15 spin-polarized electrons on Haldane's sphere at 2l = 21 with V₁ repulsion

N = 15 spin-polarized electrons share the 22 orbitals of one Landau level on a sphere, a finite shell with l = 21/2. That is one flux quantum below the value 2l = (5/3) N − 3 of the Read–Rezayi ν = 3/5 state. With n_m the number of pairs of angular momentum 2l − m (m odd), and Haldane's pseudopotentials V_m as coefficients,
H = n₁.
Bound the ground-state energy E.

After allowing for any numerical error, bounds are rounded outwards (lower ones down, upper ones up), and the certificate's constant down. Gaps come from the printed numbers.

The 11 numbers n_m ≥ 0 sum to 105. Spread evenly over the pair states they give 18.6364, the mean energy of all 170,544 states. The occupations 1001111111100001111110 of the L_z orbitals give E ≤ 16.1514. An unrestricted determinant (0.1 s) gives E ≤ 15.6179. The best vector in 4,672 occupation states (0.4 s) gives E ≤ 14.9091. Gaps to the best upper bound are given as shares of the 3.7273 gained below that mean.

Minimizing ⟨H⟩ over mean n_m, under conditions that every state obeys, bounds E from below. The rank-k density multipole has the square G_k = 15 + 2 Σ R_k(m) n_m ≥ 0, where the 6j symbol in R_k(m) = 22(−1)^m{21/2 21/2 21−m; 21/2 21/2 k} makes it a polynomial in x = (21 − m)(22 − m)/241.5 − 1: R₁ = x, R₂ = (483 x² + 2 x − 161)/320. The seven holes form h_m = n_m − (4/11) w_m ≥ 0 pairs in a channel of w_m states, so n₁ ≥ 164/11, n₃ ≥ 148/11, n₅ ≥ 12 and so on.
The G_k with k ≤ 2 leave the bound at the trivial 0.
With G₁, …, G₃ alone, the minimum 3.0344 has n₁ ≈ 3.03446, n₃ ≈ 51.42, n₁₁ ≈ 27.53 and n₁₃ ≈ 23.01, where R₃ ≈ −0.083, −0.454, 0.420, 0.197 and G₁ = G₂ = G₃ = 0. Dually, with rounded multipliers, every V_m ≥ 0.1946 + 0.7646 R₁ + 0.9023 R₂ + 0.6544 R₃, and Σ R_k n_m ≥ −7.5, so E ≥ 105·0.1946 − 7.5·2.3213 ≥ 3.0232.
With G₁, …, G₄ alone, the minimum 8.5792 has n₁ ≈ 8.57928, n₃ ≈ 38.87, n₉ ≈ 29.45, n₁₁ ≈ 18.69 and n₂₁ ≈ 9.41, where R₄ ≈ −0.362, −0.180, −0.010, −0.349, 1.000 and G₁ = G₂ = G₃ = G₄ = 0. Dually, again with rounded multipliers, every V_m ≥ 0.2753 + 0.7786 R₁ + 0.9434 R₂ + 0.7147 R₃ + 0.2746 R₄, so E ≥ 105·0.2753 − 7.5·2.7113 ≥ 8.5717.
With G₁, …, G₅ alone, the minimum 9.3651 has n₁ ≈ 9.3651, n₃ ≈ 36.42, n₇ ≈ 3.53, n₉ ≈ 37.64, n₁₅ ≈ 8.27 and n₁₇ ≈ 9.76, where R₅ ≈ −0.468, 0.215, −0.205, −0.338, 0.373, −0.059 and G₁ = G₂ = G₃ = G₄ = G₅ = 0.
With G₁, …, G₈ alone, the minimum 9.4811 has n₁ ≈ 9.48119, n₃ ≈ 35.91, n₇ ≈ 7.06, n₉ ≈ 31.55, n₁₃ ≈ 6.50, n₁₅ ≈ 9.81 and n₂₁ ≈ 4.69, where R₈ ≈ −0.204, −0.116, 0.223, −0.280, 0.336, −0.103, 1.000 and G₁ = G₂ = G₃ = G₄ = G₅ = G₈ = 0.
Each row gives the bound, and the multipole that its minimum violates most, both from unrounded n_m.
conditions | E ≥ | gap | worst multipole | time
G_k, k ≤ 2 | 0.0000 | 400% | G₃ = −79 | <1 ms
G_k, k ≤ 3 | 3.0344 | 319% | G₄ = −44 | <1 ms
G_k, k ≤ 4 | 8.5792 | 170% | G₁₁ = −31 | <1 ms
G_k, k ≤ 5 | 9.3651 | 149% | G₈ = −27 | <1 ms
G_k, k ≤ 6 | 9.3651 | 149% | G₈ = −27 | 1 ms
G_k, k ≤ 8 | 9.4811 | 146% | G₉ = −30 | 2 ms
G_k, k ≤ 10 | 9.9989 | 132% | G₁₁ = −17 | 3 ms
G_k, k ≤ 12 | 11.1567 | 101% | G₁₅ = −4.1 | 2 ms
G_k, k ≤ 16 | 11.2225 | 99% | all ≥ 0 | 4 ms
all G_k, holes | 14.9090 | 0.0027% | all ≥ 0 | 8 ms

A rounded certificate for the full linear program subtracts
h₁
from H, leaving the constant 14.9090909 and pair energies ≥ 0.0000000. So E ≥ 0 + 14.9090909 ≥ 14.9090.

In all, 14.9090 ≤ E ≤ 14.9091.

The mean n_m for m ≤ 19 at each optimum, and the structure factor from all the unrounded n_m (uncertified):
m | x | spread evenly | linear program | best trial
1 | 0.74 | 18.64 | 14.91 | 14.91
3 | 0.42 | 16.82 | 21.06 | 18.87
5 | 0.13 | 15.00 | 12.03 | 15.78
7 | −0.13 | 13.18 | 15.71 | 13.19
9 | −0.35 | 11.36 | 9.09 | 11.43
11 | −0.54 | 9.55 | 12.11 | 9.84
13 | −0.70 | 7.73 | 6.31 | 8.05
15 | −0.83 | 5.91 | 4.73 | 6.10
17 | −0.92 | 4.09 | 4.81 | 4.14
19 | −0.98 | 2.27 | 1.82 | 2.25
G_k/15 for k = 1, …, 12, linear program: 0, 0.29, 0, 0.63, 0.26, 1.07, 0.41, 0.68, 0, 0.03, 0, 0.94.
Best trial: 0.02, 0.07, 0.26, 0.46, 0.68, 0.62, 0.51, 0.41, 0.33, 0.28, 0.27, 0.27.

With the same H and other fluxes:
2l | E ≥ | E ≤
19 | 18.5000 | 18.5001
20 | 16.7142 | 16.7143
21 | 14.9090 | 14.9091
22 | 13.0869 | 13.0870
The cusp E(20) + E(22) − 2E(21) lies between −0.0171 and −0.0167, so it is negative.